Casimir bounds for V₁₃ as a 13-site fragment of the honeycomb lattice

Sites 1, 3, 7, 8, 9, 11, 12 are V³⁺ (s = 1); sites 2, 4, 5, 6, 10, 13 are V⁴⁺ (s = 1/2). H = Σ J Sᵢ·Sⱼ over 12 bonds (model values, cm⁻¹):
J = 30 on 1–3, 8–9, 11–12
J = 20 on 1–2, 3–4, 4–7, 5–8, 6–7, 6–9, 7–10, 10–11, 12–13
Bound E₀, the lowest of its 139,968 energies, by splitting H into solvable pieces.

Bounds are rounded outwards (lower ones down, upper ones up). Gaps, the slack and its shares come from the printed numbers.

If H is a sum of pieces, E₀ is at least the sum of their lowest eigenvalues. S(A) sums the spins on the sites A, so S(A)² = Σ s(s+1) + 2Σ Sᵢ·Sⱼ. Two such spins of sizes a and b, coupled to c (written a ⊗ b → c), have S(A)·S(B) = [c(c+1) − a(a+1) − b(b+1)]/2. Images are under the 6 symmetries generated by (5 13)(6 10)(8 12)(9 11) and (1 8)(2 5)(3 9)(4 6).

Minimizing each bond, E₀ ≥ −9×20×(1/2)×(1 + 1) − 3×30×1×(1 + 1) = −360. That would need S₁·S(2,3) = −1 − 2 = −3, below its minimum −2.5.

A star is a site with some of its neighbours. A linear program shares the couplings among stars:
  10 S₇·S(4,6,10) ≥ −10×1×(3/2 + 1) = −25
  20 S₁·S(2,3) ≥ −20×1×(3/2 + 1) = −50; likewise S₈·S(5,9) and S₁₂·S(11,13)
  10 S₃·S(1,4) ≥ −10×1×(3/2 + 1) = −25; likewise S₉·S(6,8) and S₁₁·S(10,12)
  10 S₄·S(3,7) ≥ −10×(1/2)×(2 + 1) = −15; likewise S₆·S(7,9) and S₁₀·S(7,11)
Pairs in several pieces get their full J: 20 + 10 = 30 on 1–3; 2×10 = 20 on 3–4, 4–7 (and pairs equivalent by symmetry). So E₀ ≥ −25 − 3×50 − 3×25 − 3×15 = −295.

Any state's mean energy bounds E₀ from above. A collinear state with 2, 3, 5, 7, 9, 11, 13 down satisfies every bond and gives −3×30 − 9×10 = −180. In a coupled state Sᵢ acts as gᵢS(A) (projection theorem), with g = 1 at first. Joining A to B adds the energy K times the product S(A)·S(B), where K = Σ J gᵢgⱼ over the bonds between them:
  Align S(2,3) to 3/2: g = 1/3 for s = 1/2 and 2/3 for s = 1.
  Align S(5,9) to 3/2: g = 1/3 for s = 1/2 and 2/3 for s = 1.
  Align S(11,13) to 3/2: g = 1/3 for s = 1/2 and 2/3 for s = 1.
  S(5,9) with S₈, 3/2 ⊗ 1 → 1/2: product (0.75 − 3.75 − 2)/2 = −2.5, K = 20×(1/3) + 30×(2/3) = 80/3, energy −200/3; g scales by (3.75 − 2.5)/0.75 = 5/3 and −2/3.
  S(5,8,9) with S₇, 1/2 ⊗ 1 → 3/2: product (3.75 − 0.75 − 2)/2 = 0.5, K = 0, energy 0; g scales by (0.75 + 0.5)/3.75 = 1/3 and 2/3.
  S(11,13) with S₁₂, 3/2 ⊗ 1 → 1/2: product (0.75 − 3.75 − 2)/2 = −2.5, K = 30×(2/3) + 20×(1/3) = 80/3, energy −200/3; g scales by (3.75 − 2.5)/0.75 = 5/3 and −2/3.
  S₁ with S(2,3), 1 ⊗ 3/2 → 1/2: product (0.75 − 2 − 3.75)/2 = −2.5, K = 20×(1/3) + 30×(2/3) = 80/3, energy −200/3; g scales by (2 − 2.5)/0.75 = −2/3 and 5/3.
  S(5,7,8,9) with S₆, 3/2 ⊗ 1/2 → 1: product (2 − 3.75 − 0.75)/2 = −1.25, K = 20×(2/3) + 20×(10/27) = 560/27, energy −700/27; g scales by (3.75 − 1.25)/2 = 5/4 and −1/4.
  S(1,2,3) with S(5…9), 1/2 ⊗ 1 → 3/2: product (3.75 − 0.75 − 2)/2 = 0.5, K = 0, energy 0; g scales by (0.75 + 0.5)/3.75 = 1/3 and 2/3.
  S(1,2,3,5…9) with S₄, 3/2 ⊗ 1/2 → 1: product (2 − 3.75 − 0.75)/2 = −1.25, K = 20×(10/27) + 20×(5/9) = 500/27, energy −625/27; g scales by (3.75 − 1.25)/2 = 5/4 and −1/4.
  S(1…9) with S(11,12,13), 1 ⊗ 1/2 → 3/2: product (3.75 − 2 − 0.75)/2 = 0.5, K = 0, energy 0; g scales by (2 + 0.5)/3.75 = 2/3 and 1/3.
  S(1…9,11,12,13) with S₁₀, 3/2 ⊗ 1/2 → 1: product (2 − 3.75 − 0.75)/2 = −1.25, K = 20×(25/54) + 20×(10/27) = 50/3, energy −125/6.
So E₀ ≤ −3×200/3 − 700/27 − 625/27 − 125/6 = −14575/54, with S = 1.

method | certified E₀ | relative gap to −277.99
12 bonds | ≥ −360.00 | 30%
+ 13 stars | ≥ −295.00 | 6.1%
+ mixtures of S(A)², S(B)², S(A)·S(B) on pairs, ≤ 6 connected sites, stars or bicliques (0.1 s) | ≥ −295.00 | 6.1%
SDP, ⟨O†O⟩ ≥ 0 for O linear in the spins (20 moments, <0.1 s) | ≥ −400.46 | 44%
SDP, O quadratic (512 moments, 0.7 s) | ≥ −280.11 | 0.76%
collinear | ≤ −180.00 | 35%
coupled | ≤ −269.90 | 2.9%
matrix-product state (66 multiplets kept, S = 1, 1 s) | ≤ −277.99 | 0

Uncertified ⟨Sᵢ·Sⱼ⟩, averaged over images, in the matrix-product state (coupled state in brackets): −0.810 (−0.833) on 1–2, −1.660 (−1.667) on 1–3, −0.633 (−0.463) on 3–4, −0.700 (−0.702) on 4–7. The last split's slack, −277.99 + 295 = 17.01, divides among its pieces by how far their means in that state (from unrounded correlations) exceed their minima:
piece | mean | minimum | share with images
10 S₃·S(1,4) | −22.93 | −25 | 37%
10 S₄·S(3,7) | −13.33 | −15 | 29%
10 S₇·S(4,6,10) | −21.0 | −25 | 24%
20 S₁·S(2,3) | −49.40 | −50 | 11%
Rounding makes the shares total 101%.